Certifying the spin gap of a C₁₂H₁₀ non-Kekulé diradical with two pentagons in the Hubbard model

The molecule is C₁₂H₁₀, with the SMILES [CH2]C(=C)C1=CC2=C([CH2])C=CC2=C1. Its 12 carbons, numbered in that order, have one π orbital each, and the 13 bonds are 1–2–3, 4–5–6–7–8, 9–10–11–12, 2–4, 4–12, 6–11 and 7–9. The Hamiltonian is H = −t Σ hᵢⱼ + U Σ nᵢ↑nᵢ↓, where hᵢⱼ = Σσ (c†ᵢσ cⱼσ + h.c.) hops along a bond. Here t = 1 and U = 1.5, so energies are in units of t.

For 12 π electrons in this finite lattice model, E(S) is the lowest energy with total spin S. Which spin lies lowest, and by how much?

Bounds are rounded outwards (lower ones down, upper ones up). Gaps and ratios come from the rounded numbers.

The Hückel levels are −2.4480, −1.8941, −1.2930, −1.0887, −0.4480, −0.3408, 0, 0.4719, 1.1148, 1.7559, 2.0500 and 2.1200, so 12 free electrons close a shell below a gap of 0.3408. Atom by atom, the frontier orbitals are (0.12, 0.04, 0.12, −0.22, −0.46, 0.06, 0.14, 0.42, −0.44, −0.29, 0.34, 0.35) at −0.3408 and (0.71, 0, −0.71, 0, 0, 0, 0, 0, 0, 0, 0, 0) at 0. The odd ring on atoms 6, 7, 9, 10 and 11 puts the graph outside Lieb's theorem. The table has the first four of the seven possible spins.

S | multiplets | free electrons | E(S) ≤ (Lanczos vector)
0 | 226,512 | −15.03 | −10.8604
1 | 382,239 | −14.68 | −10.8994
2 | 196,625 | −13.76 | −10.2882
3 | 44,044 | −11.56 | −8.6394

The trial states suggest Δ = E(0) − E(1) ≈ 0.0390, but a positive lower bound on Δ needs a lower bound on E(0) above −10.8994. We minimize ⟨H⟩ over moments for which ⟨A†B⟩ is a positive semidefinite matrix, and verify the dual solution in interval arithmetic. The sector enters as ⟨A†Z⟩ = 0 for Z = Σnᵢ − 12 and the total Sᶻ − S and S⁺, which annihilate a multiplet's top state. Moments are averaged over the symmetry (1↔3). Rung 0 draws A and B from 1, cᵢσ, nᵢ, nᵢ↑nᵢ↓, cᵢ↑cᵢ↓ and the spins Sᵢ, and each later rung adds a family, all together with adjoints, spin-rotated images and i ↔ j.

rung | added | moments | seconds | E(0) ≥ | E(1) ≥ | Δ ≥ | Δ ≤
0 | – | 413 and 758 | 0.7 | −14.6137 | −14.6057 | −3.7143 | 3.7453
1 | nᵢ↓cᵢ↑ on the 12 atoms | 580 and 1092 | 1.3 | −11.6089 | −11.3813 | −0.7095 | 0.5209
2 | Sᶻᵢcⱼ↑ + S⁻ᵢcⱼ↓ on the 13 bonds | 1266 and 2516 | 10 | −11.2405 | −11.1381 | −0.3411 | 0.2777
3 | c†ᵢσ cⱼσ′ and cᵢσ cⱼσ′ on the 13 bonds | 1997 and 4472 | 45 | −11.2171 | −11.1291 | −0.3177 | 0.2687

No rung proves Δ > 0: the last leaves 0.3567 between the bounds on E(0), which is 9.1 times the expected gap. The differences of each rung's two lower bounds, −0.2276, −0.1024 and −0.0880 from rung 1 on, are only estimates, and rungs 1, 2 and 3 have the sign opposite to the trial states'.

Fixing Sᶻ = 0 alone could never prove this order, since the triplet has such a component too. At rung 1 the bound with no condition on the spin is −11.6089, against −11.6089 for S = 0.

Some uncertified moments at rung 3, beside the symmetry-averaged trial states', are:

moment | S = 0, optimum | S = 0, trial | S = 1, optimum | S = 1, trial
⟨Sᶻ₁⟩ | 0.000 | 0.000 | 0.284 | 0.311
⟨Sᶻ₂⟩ | 0.000 | 0.000 | −0.042 | −0.054
⟨Sᶻ₄⟩ | 0.000 | 0.000 | 0.064 | 0.111
⟨Sᶻ₅⟩ | 0.000 | 0.000 | 0.061 | 0.054
⟨Sᶻ₆⟩ | 0.000 | 0.000 | 0.044 | 0.034
⟨Sᶻ₇⟩ | 0.000 | 0.000 | −0.007 | −0.012
⟨Sᶻ₈⟩ | 0.000 | 0.000 | 0.100 | 0.035
⟨Sᶻ₉⟩ | 0.000 | 0.000 | 0.095 | 0.149
⟨h₁₂⟩ | 1.196 | 1.252 | 1.206 | 1.204
⟨h₂₄⟩ | 0.859 | 0.719 | 0.825 | 0.821
⟨h₄₅⟩ | 1.026 | 0.981 | 1.005 | 0.818
⟨h₄,₁₂⟩ | 1.164 | 1.354 | 1.152 | 1.274
⟨h₅₆⟩ | 1.210 | 1.181 | 1.226 | 1.444
⟨h₆₇⟩ | 0.818 | 0.750 | 0.824 | 0.735
⟨h₆,₁₁⟩ | 0.964 | 1.103 | 0.902 | 0.767
⟨h₇₈⟩ | 1.423 | 1.463 | 1.401 | 1.519
electrons per orbital at −0.4480 | 1.706 | 1.916 | 1.572 | 1.663
electrons per orbital at −0.3408 | 1.368 | 1.026 | 1.289 | 1.254
electrons per orbital at 0.0000 | 0.808 | 1.000 | 0.971 | 1.000
electrons per orbital at 0.4719 | 0.103 | 0.068 | 0.159 | 0.088

For other values of U the first rungs give these lower bounds on Δ.

U | E(1) ≤ | E(0) ≤ | difference | rung 1 | rung 2
1 | −12.046 | −12.104 | −0.058 | −0.494 | −0.257
2 | −9.867 | −9.809 | 0.058 | −0.924 | −0.434
4 | −6.799 | −6.700 | 0.099 | −1.490 | −0.669
8 | −3.896 | −3.823 | 0.073 | −1.541 | −0.616
16 | −2.029 | −1.989 | 0.040 | −1.046 | −0.357